How much charge puts BLi⁷⁺'s 1sσ level at −28.125?

An electron in ℝ³ has H = −½Δ − λ(5/r_A + 3/r_B) in atomic units, with A and B fixed 0.2 apart. 1sσ is the lowest level with axial angular momentum 0. We enclose the coupling λ at which its energy is −28.125.

Bounds are rounded outwards (lower ones down, upper ones up), and the denominator ⟨P·WP⟩ is rounded down. Gaps come from the printed bounds.

Put ξ = (r_A+r_B)/0.2, η = (r_B−r_A)/0.2 and ψ = e^(−0.75ξ)P(ξ,η). Times 2r_Ar_B, the equation becomes LP = λWP, with W = 1.6ξ + 0.4η ≥ 1.2 and
LP = −(ξ²−1)(P_ξξ − 1.5P_ξ) − 2ξ(P_ξ − 0.75P) − (1−η²)(P_ηη − 0.5625P) + 2ηP_η.
L is symmetric for the weight e^(−1.5ξ), under which ξ and η are independent, with ⟨ξ⟩ = 5/3, ⟨ξ²⟩ = 29/9, ⟨ξ³⟩ = 67/9, ⟨ξ⁴⟩ = 563/27, ⟨η²⟩ = 1/3, ⟨η⁴⟩ = 1/5, ⟨η⁶⟩ = 1/7 and ⟨η⁸⟩ = 1/9.

λ is the lowest eigenvalue of this problem, and Temple's bound needs a floor ρ under the second. The values of 1/λ are the eigenvalues of the attraction relative to −½Δ + 28.125. For one charge Z they are (2/15)Z times 1 (once), 1/2, 1/3, …, from hydrogen's levels at m = 0. By Weyl's inequality, the sum's second is at most A's second plus B's first. So 1/λ₂ ≤ (2/3)(1/2) + (2/5)(1), and ρ = 15/11 will do. Adding the two top ones already gives λ ≥ 15/16.

L acts as
L(1) = 0.5625 + 1.5ξ − 0.5625η²,
L(η) = 2.5625η + 1.5ξη − 0.5625η³,
L(η²) = −2 + 6.5625η² + 1.5ξη² − 0.5625η⁴,
L(ξ) = −1.5 − 1.4375ξ + 3ξ² − 0.5625ξη²,
so P = 24 + ξ + 6η + 3η² has LP = 6 + 34.5625ξ + 15.375η + 3ξ² + 9ξη + 6.1875η² + 3.9375ξη² − 3.375η³ − 1.6875η⁴ and WP = 38.4ξ + 9.6η + 1.6ξ² + 10ξη + 2.4η² + 4.8ξη² + 1.2η³.
Then ⟨P·LP⟩/⟨P·WP⟩ ≈ 2140.103/2014.435, the mean, is between 1.06238 and 1.06239, so λ ≤ 1.06239. The residual f = LP − 1.06WP is
6 − 6.1415ξ + 5.199η + 1.304ξ² − 1.6ξη + 3.6435η² − 1.1505ξη² − 4.647η³ − 1.6875η⁴.
Averaged over η, f² is about 50.170 − 92.766ξ + 61.482ξ² − 17.017ξ³ + 1.7004ξ⁴, and its exact coefficients give ⟨f²⟩ ≤ 2.45. The variance is at most ⟨f²/W⟩/⟨P·WP⟩, and W ≥ 1.2 puts that under 2.45/(1.2×2014.435) ≤ 0.00102. Temple's bound, mean − variance/(ρ − mean), is λ ≥ 1.06238 − 0.00102/(15/11 − 1.06239) ≥ 1.0589.

Goerisch's device recovers what W ≥ 1.2 wastes: for any polynomial w, ⟨f²/W⟩ ≤ 2⟨fw⟩ − ⟨Ww²⟩ + ⟨(f−Ww)²⟩/1.2. From 2.05 at w = 0, the best w of degrees (0,1) in ξ and η gives 1.93 (λ ≥ 1.05919), (1,2) gives 1.63 (λ ≥ 1.05969), (1,4) gives 1.43 (λ ≥ 1.06002), (2,6) gives 0.944 (λ ≥ 1.06082) and (4,8) gives 0.789 (λ ≥ 1.06107).

At w = 0, dropping any term but the 24 from 24 + ξ + 6η + 3η² leaves [1.002, 1.075] without 6η, [1.023, 1.065] without 3η² and [1.045, 1.064] without ξ.

Lehmann's method maximizes Temple's bound over all P of given degrees in ξ and η, still with ρ = 15/11. The small w has the same degrees as P, and the large w, which the gap refers to, one more in ξ and two more in η. Each row raises whichever degree turns out to help more.
degrees | λ ≥ (small w) | λ ≥ (large w) | λ ≤ | gap/λ | time
(0,0) | 0.965 | 1.017 | 1.079 | 5.8% | 2 ms
(0,1) | 1.013 | 1.037 | 1.067 | 2.8% | 3 ms
(0,2) | 1.0485 | 1.0554 | 1.0637 | 0.78% | 4 ms
(1,2) | 1.0601 | 1.0611 | 1.0624 | 0.12% | 10 ms
(2,2) | 1.06132 | 1.06176 | 1.06226 | 0.047% | 20 ms
(2,3) | 1.06194 | 1.06207 | 1.06224 | 0.016% | 40 ms
(3,3) | 1.062146 | 1.062183 | 1.062231 | 0.0045% | 60 ms
(4,3) | 1.062189 | 1.062207 | 1.062230 | 0.0022% | 0.1 s
(4,4) | 1.0622144 | 1.0622203 | 1.0622291 | 0.00083% | 0.2 s

By scaling, charges 5 and 3 at the distance 0.2λ have the energy (−28.125)/λ². By the virial theorem, distance times energy falls as they part, so BLi⁷⁺ at 0.2 has 1sσ above (−28.125)/1.06222 ≥ −26.48.